Branching on symmetry in a 2-RDM bound: 8 electrons in 6 orbitals of the singlet O[C]S with its O–C bond stretched to 2.10 Å

The singlet CH₂OS (SMILES O[C]S), with its O–C bond stretched from 1.28 to 2.10 Å. Bond lengths in Å: C–S 1.73. We keep 8 electrons in 6 atom-centred combinations of RHF/cc-pVDZ orbitals, and freeze the other 24. They are 1 = sp(C), 2 = pz(C), 3 = pz(S), 4 = pz(O), 5 = sp(O→C), 6 = p(C→O).

H = Σ h_pq E_pq + ½ Σ (pq|rs)(E_pq E_rs − δ_qr E_ps), where E_pq = a_p†a_q + b_p†b_q, and a and b annihilate up and down electrons. Our bounds are for this finite model, defined by these rounded integrals, with h_pq = h_qp, (pq|rs) = (qp|rs) = (rs|pq) and all others zero. All energies are in millihartree.
h11 = −2925, h22 = −2748, h33 = −2086, h44 = −3071, h55 = −3254, h66 = −2865, h15 = −31, h16 = −184, h23 = −73, h24 = −3, h34 = −3, h56 = −86
(11|11) = 650, (11|22) = 568, (11|33) = 244, (11|44) = 232, (11|55) = 261, (11|66) = 550, (22|22) = 621, (22|33) = 275, (22|44) = 237, (22|55) = 267, (22|66) = 554, (33|33) = 481, (33|44) = 157, (33|55) = 173, (33|66) = 267, (44|44) = 765, (44|55) = 692, (44|66) = 278, (55|55) = 799, (55|66) = 325, (66|66) = 630
(12|12) = 100, (13|13) = 1, (15|15) = 2, (16|16) = 86, (23|23) = 4, (24|24) = 1, (25|25) = 1, (26|26) = 35, (36|36) = 1, (45|45) = 46, (46|46) = 2, (56|56) = 9
(11|15) = 5, (11|16) = −12, (11|23) = −13, (11|24) = −6, (11|34) = 1, (11|56) = −18, (22|15) = 4, (22|16) = 12, (22|23) = −8, (22|24) = −7, (22|34) = 1, (22|56) = −13, (33|15) = 4, (33|16) = −12, (33|24) = −1, (33|56) = −1, (44|15) = −13, (44|16) = 40, (44|23) = −1, (44|24) = −6, (44|34) = 1, (44|56) = −12, (55|15) = −14, (55|16) = 49, (55|23) = −2, (55|24) = −4, (55|34) = 1, (55|56) = −7, (66|15) = 5, (66|16) = 44, (66|23) = −8, (66|24) = −4, (66|34) = 1, (66|56) = −6
(12|13) = −7, (12|14) = −2, (12|25) = 1, (12|26) = 16, (12|36) = −3, (12|45) = 4, (12|46) = 4, (13|26) = −2, (14|26) = 1, (14|45) = −1, (15|16) = −7, (15|56) = 1, (16|23) = −4, (16|24) = 3, (16|56) = 9, (23|56) = 1, (24|56) = 2, (25|26) = −1, (25|45) = 1, (25|46) = 1, (26|36) = −2, (26|45) = 4, (26|46) = 2, (45|46) = 1

We want a narrow window on the energy E of the lowest singlet. Does symmetry help more than further positivity conditions? The variational 2-RDM (two-electron reduced density matrix) lower bound, or bootstrap, is a semidefinite program. Its unknowns are the one- and two-body moments (expectation values), and it minimizes ⟨H⟩ under conditions that the true state meets. The moments that it finds, the minimizer, need not be those of any state. They can be taken real, and averaged over spin rotations and the changes of orbitals' signs that leave H unchanged. We start with the sum rules ⟨N⟩ = 8, ⟨E_pq N⟩ = 8⟨E_pq⟩ and ⟨S²⟩ = 0, and with ⟨O†O⟩ ≥ 0 for every O that removes two electrons (the P condition), adds two (Q) or moves one (G). Our plan from the start is to branch on a symmetry. In the first step we compare that with some cheap conditions, and then we set a target for the gap. At each later step we try further conditions, going on to larger ones, up to a limit, if none gains much. We shortlist them by their results, and from that list keep the cheapest that meets the target, or else the cheapest that gains at least three quarters as much as the best.

For orbital 1, say, α1 = a1†a1, β1 = b1†b1, α1′ = 1 − α1, n1 = E11, m1 = 2 − n1, S1 is its spin, and z1 and s1 project on zero and single occupation. A configuration lists the number of electrons in each orbital. The upper bound comes from a trial state, here the lowest singlet eigenvector, at −13517.093. Its main configurations, with their weights rounded down, are 202211 44.3%, 202220 17.2%, 211211 15.9%, 211220 9.9%, 212120 3.7%, 202202 2.8%. Numbers are computed in floating point unless they are called proved. Proved bounds are rounded outwards. Unproved energies and gains can be off by 1 in their last digit, as we round them so that they add up. Working uses the printed numbers, an expectation value given without working uses the unrounded moments, and a 0 may be a small number rounded.

Step 1. P, Q and G give −13520.704, which leaves a gap of 3.611. We show a few of the moments, rounded, in units of 10⁻⁴. We mostly pick ones that differ a lot from the trial state's, or that a test below depends on.
moment | meaning | trial state | minimizer
S2·S5 | spin correlation of pz(C) and sp(O→C) | −66 | −169
S3·S5 | spin correlation of pz(S) and sp(O→C) | 56 | 130
S3·S6 | spin correlation of pz(S) and p(C→O) | −58 | −142
E61 | an electron from sp(C) to p(C→O) | 348 | 300
E61² | a pair from sp(C) to p(C→O) | −719 | −977
E65m5 | an electron from sp(O→C) to p(C→O), times holes in sp(O→C) | 2176 | 2117
E51E61 | electrons from sp(C) to sp(O→C) and from sp(C) to p(C→O) | 684 | 954
Against the trial state, the minimizer changes the terms of H that move no electrons by −0.03. Among the others, it saves most on moving a pair from sp(C) to p(C→O) (−2.22), then an electron from sp(C) to p(C→O) (−1.26), then a pair from sp(C) to pz(C) (−0.85).

To find the numbered tests, we scan thousands of simple inequalities at the minimizer, and pick a few that it breaks, favouring short ones with a large estimated gain.

Erdahl's T1 condition is ⟨O†O + OO†⟩ ≥ 0 for any sum O of products of three annihilators. The three-body terms cancel.
(1) This tests the amplitude for moving two electrons from sp(C) to sp(O→C) and p(C→O) with the T1 operators u = a5b5a6, v = a5a6b6 and w = a1b1a5, writing (u,v) for ⟨u†v + vu†⟩.
(u,u) = ⟨α5β5α6 + α5′β5′α6′⟩ = ⟨1 − α5 − β5 − α6 + α5β5 + α5α6 + β5α6⟩ = 10000 − 6465 − 6465 − 3599 + 3288 + 71 + 3210 = 40
(v,v) = ⟨α5α6β6 + α5′α6′β6′⟩ = ⟨1 − α5 − α6 − β6 + α5α6 + α5β6 + α6β6⟩ = 10000 − 6465 − 3599 − 3599 + 71 + 3210 + 436 = 54
(w,w) = ⟨α1β1α5 + α1′β1′α5′⟩ = ⟨α5 + α1′β1′ − α1′α5 − β1′α5⟩ = 6465 + 264 − 180 − 162 = 6387
(u,v) = ⟨b6†b5 − b6†b5α5 − b6†b5α6⟩ = 4136 − 3078 − 1056 = 2
(u,w) = ⟨−a6†b5†b1a1⟩ = −477
(v,w) = ⟨a6†b6†b1a1⟩ = −488
For O = 7u + 6v + w, (O,O) = 49(40) + 36(54) + 6387 + 84(2) + 14(−477) + 12(−488) = −2075, which is impossible. The trial state gives 2011.

T2 is like T1, but for products of a creator followed by two annihilators. Braces limit O to some orbitals. Three sets in braces give the orbitals for each of O's three factors. Doublet or quartet limits O to that spin. We can ask that a few orbitals have a positive reduced density matrix, with only the electron numbers and spins that the other orbitals can complete. Its higher moments are new unknowns, shared with any other condition on those orbitals.
A condition's cost is its number of Lagrange multipliers: one for an equation or inequality, and r(r + 1)/2 for each spin block with r rows, which makes 2034 for P, Q and G. Its least eigenvalue is that of its matrix at the current minimizer, in the moments' units, with a row for each distinct product of operators. Its gain is the rise in the bound when we add it and solve again. A density matrix has a row for each allowed state. Higher moments are chosen to make the least eigenvalue as large as possible, even where kept conditions share them.
To search for good orbitals for a type of condition, we estimate the gains of many choices, solve with up to three of the most promising, and list the best. Other candidates may just take the orbitals of a numbered test. In all we solve with 7 conditions, and list 5.
condition | cost | least eigenvalue | gain
T1 on {1,5,6} | 37 | −46 | 0.194
T2 on {1,2} | 39 | 5.8 | 0.000
density matrix of {1,5,6} | 91 | −8.7 | 1.085
quartet T2 on {1,2,6}†{1,5,6}{2,5,6} | 171 | −66 | 0.791
density matrices of {1,2,6}, {1,4,5} and {1,5,6} | 273 | −8.7 | 1.522

Now consider symmetry. Every term of H changes the number of electrons in {1,5,6} by an even amount, so an eigenstate can be taken to have a definite parity there, which is that of the number of singly occupied orbitals.
{1,5,6} is even in the trial state, which requires four inequalities. The minimizer does worst on s1 − s5 + s6 ≥ 0, with ⟨s1 − s5 + s6⟩ = 46 − 6354 + 6327 = 19, which passes this test.

We can add the density matrix of such a set with both parities, or branch: solve once with only its even states and once with only its odd ones, and take the lower of the two bounds.
orbitals | both parities | even | odd | gain
{1,5,6} | −13519.619 | −13519.523 | −13380.673 | 1.181
As planned, we branch on {1,5,6}, which gains less than the best of the conditions above, even though we put a low cap on their cost. The density matrix with both parities already gives 1.085 of that gain. Adding all of T1 instead would gain 1.712 at a cost of 2695. The odd branch is already above the trial state, so only the even one needs more work, and its gap is 2.430. We set a target of 0.5. From now on, a density matrix keeps only the states that can occur in that branch.

Step 2.
moment | meaning | trial state | minimizer
z1 | sp(C) empty | 214 | 243
S1·S2 | spin correlation of sp(C) and pz(C) | −1 | 15
S2·S5 | spin correlation of pz(C) and sp(O→C) | −66 | −119
S3·S5 | spin correlation of pz(S) and sp(O→C) | 56 | 102
E61² | a pair from sp(C) to p(C→O) | −719 | −938

(2) This tests the amplitude for moving an electron from pz(S) to pz(C) with the T2 operators u = b1†a1b2, v = b5†a1b2 and w = b5†a1b3.
(u,u) = ⟨α1β1′β2 + α1′β1β2′⟩ = ⟨α1′ − α1′β1′ − α1′β2 + β1′β2⟩ = 9
(v,v) = ⟨α1β2β5′ + α1′β2′β5⟩ = ⟨β2 − α1′β2 + α1′β5 − β2β5⟩ = 560
(w,w) = ⟨α1β3β5′ + α1′β3′β5⟩ = ⟨1 − α1′ − β3′ − β5 + α1′β3′ + α1′β5 + β3′β5⟩ = 2966
(u,v) = ⟨b5†b1α1′ − b5†b1β2⟩ = 18
(u,w) = ⟨b2†b5†b3b1⟩ = −62
(v,w) = ⟨b2†b3 − b2†b3α1′ − b2†b3β5⟩ = 1174
For O = 19u − 7v + 3w, (O,O) = 361(9) + 49(560) + 9(2966) − 266(18) + 114(−62) − 42(1174) = −3781, which is impossible. The trial state gives 4720. Mixing in 3781/8501 ≈ 44% of the trial state would repair it, so alone it can close at most that much of the gap.

(3) The spin of pz(C) can couple to sp(C) only while that holds one electron, and S1·S2 is −¾ in a singlet and ¼ in a triplet. So S1·S2 ≤ ¼ s1.
⟨¼ s1 − S1·S2⟩ = ¼(39) − 15 = −5.25, which is impossible. The trial state gives 12. So alone it can close at most 5.25/17.25 ≈ 30% of the gap.

T2′ extends T2 by letting each of its two squares add its own single annihilators, on any of the same orbitals, to O.
We solve with 23 conditions, and list 10.
condition | cost | least eigenvalue | gain
(2) alone | 1 | – | 0.052
(3) alone | 1 | – | 0.019
quartet T1 on {1,2,3,4,5} | 55 | 39 | 0.000
T2′ on {1,2} | 81 | −1.4 | 0.000
quartet T2 on {1,2,6}†{1,5,6}{2,5,6} | 171 | −1.5 | 0.022
T1 on {1,2,5,6} | 220 | −9.4 | 0.039
T2′ on {1,6}†{1,6}{2,4} | 336 | −20 | 0.114
T2′ on {1,5,6}†{1}{2,3,4} | 510 | −33 | 0.315
T1 on {1,2,3,5,6} | 875 | −30 | 0.488
T1 on {5,6}{1,2,6}{1,2,3,4,5} | 925 | −21 | 0.309
We keep T1 on {1,2,3,5,6}, and the gap falls to 1.942.

Step 3. The unit is now 10⁻⁵.
moment | meaning | trial state | minimizer
S2·S3 | spin correlation of pz(C) and pz(S) | −20152 | −20751
S2·S4 | spin correlation of pz(C) and pz(O) | −3737 | −4026
S2·S5 | spin correlation of pz(C) and sp(O→C) | −660 | −1217
S2·S6 | spin correlation of pz(C) and p(C→O) | 632 | 1184
E61² | a pair from sp(C) to p(C→O) | −7188 | −8437

(4) X = β2 + α3′ + α4′ − α2 takes integer values, so X(X − 1) ≥ 0.
⟨½X(X − 1)⟩ = ⟨α2 − α2β2 − α2α3′ + β2α3′ − α2α4′ + β2α4′ + α3′α4′⟩ = 19689 − 3204 − 14864 + 1030 − 3134 + 450 + 1 = −32, which is impossible. The trial state gives 28.5. So alone it can close at most 32/60.5 ≈ 53% of the gap.

We solve with 12 conditions, and list 7.
condition | cost | least eigenvalue | gain
(4) alone | 1 | – | 0.005
density matrix of {2,3,4} | 49 | −24 | 0.066
T2′ on {1,2} | 81 | 109 | 0.000
quartet T1 | 210 | 8.2 | 0.000
T1 on {1,2,3,4} | 220 | 145 | 0.000
density matrix of {1,2,3,6} | 364 | −20 | 0.967
T2′ on {1,5,6}†{1}{2,3,4} | 510 | −203 | 0.120
We keep the density matrix of {1,2,3,6}, and the gap falls to 0.975.

Step 4. The unit is now 10⁻⁴.
moment | meaning | trial state | minimizer
S2·S5 | spin correlation of pz(C) and sp(O→C) | −66 | −90
S2·S6 | spin correlation of pz(C) and p(C→O) | 63 | 88
S3·S6 | spin correlation of pz(S) and p(C→O) | −58 | −80
E61 | an electron from sp(C) to p(C→O) | 348 | 350
E61² | a pair from sp(C) to p(C→O) | −719 | −750
Against the trial state, the minimizer changes the terms of H that move no electrons by −0.24. Among the others, it saves most on moving an electron from sp(C) to p(C→O) (−0.31), then a pair from sp(C) to p(C→O) (−0.27), then an electron from pz(O) to pz(C) (−0.23).

We solve with 9 conditions, and list 4.
condition | cost | least eigenvalue | gain
T2′ on {1,2} | 81 | 19 | 0.000
density matrix of {1,2,5,6} | 159 | −1.4 | 0.325
T2′ on {1,5,6}†{1}{2,3,4} | 510 | −8.5 | 0.018
T1 on {1,2,4,5,6} | 875 | −2.6 | 0.004
We keep the density matrix of {1,2,5,6}, and the gap falls to 0.650.

Step 5.
moment | meaning | trial state | minimizer
m4 | holes in pz(O) | 572 | 613
n2 | electrons in pz(C) | 3814 | 3857
S2·S4 | spin correlation of pz(C) and pz(O) | −374 | −399
E24 | an electron from pz(O) to pz(C) | 2555 | 2599
E61² | a pair from sp(C) to p(C→O) | −719 | −752

We solve with 21 conditions, and list 10.
condition | cost | least eigenvalue | gain
density matrix of {2,3,4,5} | 159 | −0.58 | 0.074
T1 on {1,2,3,4} | 220 | 4.5 | 0.000
T2′ on {1,2,3} | 606 | 2.7 | 0.000
T1 on {1,2,4,5,6} | 875 | −1.2 | 0.001
quartet T2 on {1,4,5,6}†{1,3,4,5,6}{2,3,4,5,6} | 1830 | −6.5 | 0.071
T2 on {1,5,6}†{1,5,6}{2,3,4} | 1863 | −8.9 | 0.045
all of T1 | 2695 | −14 | 0.040
T2′ on {1,2,3,4} | 2928 | −2.3 | 0.004
T2′ on {1,4,5,6}†{1,5,6}{1,2,4,5} | 4761 | −4.8 | 0.038
T2′ on {1,2,3,5,6} | 10455 | −9.1 | 0.370
We keep T2′ on {1,2,3,5,6}, and the gap falls to 0.280.

That meets the target. Without branching, the same additions and the density matrix of {1,5,6} with both parities would leave 0.280. For comparison, the even branch would leave 1.611 with all of T1 at a cost of 2695, or 0.067 with all of T2′ at a cost of 30201.

For the conditions that we kept, the Lagrange multipliers write H as a constant plus terms with nonnegative expectation values (a sum-of-squares certificate, too long to print). Rounding them and the trial state, checking in exact arithmetic and rounding the result outwards proves that the odd branch is at least −13380.673, and that −13517.373 ≤ E ≤ −13517.092.
Evaluating the certificate in the trial state shows where the remaining gap is, rounded so as to add up: 0.017 in P, 0.079 in Q, 0.100 in G, 0.004 in the density matrix of {1,2,3,6}, 0.019 in the density matrix of {1,2,5,6} and 0.061 in T2′ on {1,2,3,5,6}. The other conditions have under 0.001 each.